Proving Temple's hypothesis for ¹A′, ³A′ and ³A″ in BHeH⁶⁺ (equilateral triangle, R = 1 bohr)

Two electrons move in the continuum around fixed nuclei: B, He and H form an equilateral triangle of side R, where R = 1. In atomic units Ĥ = h₁ + h₂ + 1/r₁₂, with h = −∇²/2 − 5/r_B − 2/r_He − 1/r_H. Energies omit the nuclear repulsion, 2/1 + 5/1 + 10/1 = 17. The point group is Cs, with B at (0.33, 0, 0), He at (−0.61, 0.33, 0) and H at (−0.43, −0.65, 0). In each of the sectors ¹A′ (totally symmetric), ³A′ and ³A″ (transforming like z), the levels are E₀ ≤ E₁ ≤ …, with each multiplet counted once. How much repulsion must a bound on E₁ keep for Temple's inequality to bound E₀?

Bounds are rounded outwards (lower ones and ρ down, upper ones up). Gaps and widths come from the printed numbers, and the gaps are rounded up.

For a normalized ψ of K symmetrized correlated Gaussians, λ = ⟨Ĥ⟩ is an upper bound and r = (Ĥ − λ)ψ is the residual. If λ < ρ ≤ E₁, then (Ĥ − E₀)(Ĥ − ρ) ≥ 0, which gives Temple's E₀ ≥ λ − ‖r‖²/(ρ − λ). Even with half its kinetic energy, h is certified to stay above −30. So with T the electrons' kinetic energy and any s > 0, Ĥ + c ≥ (T + s)/2 for c = 60 + s/2. Dividing the product by Ĥ + c discounts the residual's short wavelengths, and gives the weighted bound E₀ ≥ λ − μ(ρ + c)/(ρ − λ) for a certified μ ≥ 2⟨r|(T + s)⁻¹|r⟩. Both norms are rounded up far enough to cover the rounding of λ.

The states of h below −1.5 are counted by the eigenvalues above 1 of its Birman–Schwinger kernel. Expanding that in 1950 Sturmians, with a bound on the rest, shows that eigenvalue number 31 is at most 0.966, so there are only 30: 20×a′ + 10×a″. Gaussian orbitals |i⟩ approximate those, and 6×a′ + 2×a″ more, marked °, allow for correlation. Bounds on their residuals prove h ≥ Σ eᵢ|i⟩⟨i| − 1.5(1 − P), where P projects on all 38. These are the main ones used below, with their radius about the centre of charge, their mean inverse distance from each kind of centre (which shows where they sit) and their e:

orbital | √⟨r²⟩ | ⟨1/r_B⟩ | ⟨1/r_He⟩ | ⟨1/r_H⟩ | e
1a′ | 0.467 | 4.98 | 1.02 | 1.02 | −15.538
2a′ | 0.808 | 1.35 | 2.23 | 1.23 | −7.781
3a′ | 0.936 | 1.31 | 1.05 | 1.45 | −6.129
1a″ | 0.959 | 1.37 | 0.95 | 0.91 | −5.711
4a′ | 1.3 | 1.37 | 0.68 | 0.70 | −5.066
5a′ | 1.2 | 1.09 | 1.29 | 0.90 | −4.093
6a′ | 1.4 | 0.92 | 0.88 | 1.06 | −3.731
2a″ | 1.5 | 0.84 | 0.87 | 0.74 | −3.471
7a′ | 1.8 | 0.74 | 0.85 | 0.64 | −3.374
3a″ | 1.6 | 0.75 | 0.68 | 0.75 | −3.206
9a′ | 2.0 | 0.68 | 0.58 | 0.67 | −2.954
4a″ | 2.1 | 0.69 | 0.55 | 0.54 | −2.843
7a″ | 2.8 | 0.47 | 0.48 | 0.44 | −1.953
11a″° | 1.6 | 1.37 | 1.19 | 0.88 | −0.500
23a′° | 1.6 | 2.00 | 1.44 | 1.01 | −0.375
25a′° | 1.5 | 1.74 | 2.08 | 0.93 | −0.087

Without repulsion a configuration has its bare energy, the sum of its e. A state with an electron outside P is only known to lie above −15.538 − 1.5 = −17.038, a ceiling on every bound from these orbitals. Bazley's projection restores part of the repulsion: by Cauchy–Schwarz, 1/r₁₂ is at least the operator that is (Q r₁₂ Q)⁻¹ on a set Q of configurations and 0 elsewhere, so that replacement lowers every level. A bound is set either by an eigenvalue of the matrix inside Q or by something left outside. Q starts from the lowest two configurations. Each later step adds the lowest one outside if that holds the bound down, and otherwise the one that gains most at that step. The first few give a certificate: with their bare energies D on a diagonal and a rounded matrix M ≥ Q r₁₂ Q, completing squares in D + M⁻¹ − x leaves as many negative ones as there are eigenvalues below x. That is done with the exact M⁻¹ and shown rounded, without terms under 0.0005, and rounding M and x can leave it a little below the table's row for the same configurations. The conclusions use each table's last row, and not these short certificates. Each table also shows how far below λ the two bounds on E₀ fall with that ρ, rounded up.

¹A′ has 26·27/2 (a′⊗a′) + 12·13/2 (a″⊗a″) = 429 configurations. With K = 256 (28 s), λ = −28.1138139, ‖r‖² = 2.35, s = 20, c = 70 and μ = 2.43×10⁻⁶.

added to Q | its bare energy | ρ set by | ρ | ρ − λ | Temple gap | weighted gap
nothing |  | 1a′ 2a′ | −23.319 | 4.7948139 | 0.491 | 0.0000237
(1a′)² | −15.538 − 15.538 = −31.076 | 1a′ 2a′ | −23.319 | 4.7948139 | 0.491 | 0.0000237
1a′ 2a′ | −15.538 − 7.781 = −23.319 | Q's matrix | −22.257 | 5.8568139 | 0.402 | 0.0000199
1a′ 5a′ | −15.538 − 4.093 = −19.631 | Q's matrix | −22.234 | 5.8798139 | 0.400 | 0.0000198
1a′ 6a′ | −15.538 − 3.731 = −19.269 | Q's matrix | −22.219 | 5.8948139 | 0.399 | 0.0000197
1a′ 7a′ | −15.538 − 3.374 = −18.912 | Q's matrix | −22.206 | 5.9078139 | 0.398 | 0.0000197
1a′ 23a′° | −15.538 − 0.375 = −15.913 | Q's matrix | −22.193 | 5.9208139 | 0.397 | 0.0000197
all 429 |  | Q's matrix | −22.082 | 6.0318139 | 0.390 | 0.0000194

Dropping the repulsion already gives ρ > λ. For the first three, with x = −22.236:

rows of M | rows of M⁻¹, to four decimals | diagonal of D + M⁻¹ − x
0.442  −0.094  −0.025 | 2.3178  0.2390  0.0803 | −6.5222
−0.094  0.969  −0.171 | 0.2390  1.0826  0.1552 | −0.0004
−0.025  −0.171  1.231 | 0.0803  0.1552  0.8355 | 3.4405

The quadratic form is about −6.522(v₁ − 0.037v₂ − 0.012v₃)² + 3.442(v₃ + 0.046v₂)² + 0.0011v₂². Outside Q nothing is below 1a′ 3a′ at −21.667, so E₁ ≥ −22.236, against the table's −22.234.

³A′ has 26·25/2 (a′⊗a′) + 12·11/2 (a″⊗a″) = 391 configurations. With K = 256 (27 s), λ = −22.210407, ‖r‖² = 2.45, s = 20, c = 70 and μ = 1.87×10⁻⁵.

added to Q | its bare energy | ρ set by | ρ | ρ − λ | Temple gap | weighted gap
nothing |  | 1a′ 3a′ | −21.667 | 0.543407 | 4.51 | 0.001664
1a′ 2a′ | −15.538 − 7.781 = −23.319 | 1a′ 3a′ | −21.667 | 0.543407 | 4.51 | 0.001664
1a′ 3a′ | −15.538 − 6.129 = −21.667 | Q's matrix | −20.665 | 1.545407 | 1.59 | 0.000597
1a′ 9a′ | −15.538 − 2.954 = −18.492 | Q's matrix | −20.642 | 1.568407 | 1.57 | 0.000589
1a′ 6a′ | −15.538 − 3.731 = −19.269 | Q's matrix | −20.634 | 1.576407 | 1.56 | 0.000586
3a′ 4a′ | −6.129 − 5.066 = −11.195 | Q's matrix | −20.627 | 1.583407 | 1.55 | 0.000584
1a′ 25a′° | −15.538 − 0.087 = −15.625 | Q's matrix | −20.621 | 1.589407 | 1.55 | 0.000581
all 391 |  | Q's matrix | −20.553 | 1.657407 | 1.48 | 0.000558

Dropping the repulsion already gives ρ > λ. For the first three, with x = −20.644:

rows of M | rows of M⁻¹, to four decimals | diagonal of D + M⁻¹ − x
1.022  −0.006  0.008 | 0.9785  0.0051  −0.0034 | −1.6965
−0.006  0.999  −0.234 | 0.0051  1.0302  0.1244 | 0.0072
0.008  −0.234  1.938 | −0.0034  0.1244  0.5310 | 2.6830

The quadratic form is about 2.683(v₃ − 0.001v₁ + 0.046v₂)² − 1.696(v₁ − 0.003v₂)² + 0.0014v₂². Outside Q nothing is below 1a′ 4a′ at −20.604, so E₁ ≥ −20.644, against the table's −20.642.

³A″ has 26·12 (a′⊗a″) = 312 configurations. With K = 256 (40 s), λ = −20.075393, ‖r‖² = 2.68, s = 20, c = 70 and μ = 3.30×10⁻⁵.

added to Q | its bare energy | ρ set by | ρ | ρ − λ | Temple gap | weighted gap
nothing |  | 1a′ 2a″ | −19.009 | 1.066393 | 2.52 | 0.001578
1a′ 1a″ | −15.538 − 5.711 = −21.249 | 1a′ 2a″ | −19.009 | 1.066393 | 2.52 | 0.001578
1a′ 2a″ | −15.538 − 3.471 = −19.009 | 1a′ 3a″ | −18.744 | 1.331393 | 2.02 | 0.001271
1a′ 3a″ | −15.538 − 3.206 = −18.744 | 1a′ 4a″ | −18.381 | 1.694393 | 1.59 | 0.001006
1a′ 4a″ | −15.538 − 2.843 = −18.381 | Q's matrix | −18.323 | 1.752393 | 1.53 | 0.000974
1a′ 7a″ | −15.538 − 1.953 = −17.491 | Q's matrix | −18.307 | 1.768393 | 1.52 | 0.000965
1a′ 11a″° | −15.538 − 0.500 = −16.038 | Q's matrix | −18.288 | 1.787393 | 1.50 | 0.000955
all 312 |  | Q's matrix | −18.258 | 1.817393 | 1.48 | 0.000940

Dropping the repulsion already gives ρ > λ. For the first three, with x = −18.324:

rows of M | rows of M⁻¹, to four decimals | diagonal of D + M⁻¹ − x
0.979  −0.150  −0.022 | 1.0377  0.1041  0.0143 | −1.8873
−0.150  1.494  0.005 | 0.1041  0.6798  −0.0007 | −0.0052
−0.022  0.005  1.558 | 0.0143  −0.0007  0.6421 | 0.2221

The quadratic form is about −1.887(v₁ − 0.055v₂ − 0.008v₃)² + 0.222v₃² + 0.0005v₂². Outside Q nothing is below 1a′ 4a″ at −18.381, so E₁ ≥ −18.381.

Below, E₀ is enclosed by λ and the smallest gap. Separate Ritz calculations bound E₁ from above. The width of E₀'s enclosure is given relative to the ionization energy (the ion's ground energy, from a separate trial function, less this level's upper bound: −15.530 + 28.113 = 12.583 for ¹A′, −15.530 + 22.210 = 6.680 for ³A′, −15.530 + 20.075 = 4.545 for ³A″).

sector | leading configurations of E₀ → E₁ (uncertified) | E₀ | width | E₁ | E₁ − E₀
¹A′ | (1a′)² (98%) → 1a′ 2a′ (98%) | [−28.1138333, −28.1138139] | 0.00015% | [−22.082, −22.008] | [6.031, 6.106]
³A′ | 1a′ 2a′ (99%) → 1a′ 3a′ (98%) | [−22.210965, −22.210407] | 0.0084% | [−20.553, −20.518] | [1.657, 1.693]
³A″ | 1a′ 1a″ (98%) → 1a′ 2a″ (96%) | [−20.076333, −20.075393] | 0.021% | [−18.258, −18.222] | [1.817, 1.855]

The second Ritz value of ψ's Gaussians, −21.994 in ¹A′, −20.425 in ³A′ and −18.203 in ³A″, is above E₁ and would be a false ρ. The lowest triplet is ³A′, as the same methods give ³A″ ≥ −20.076333.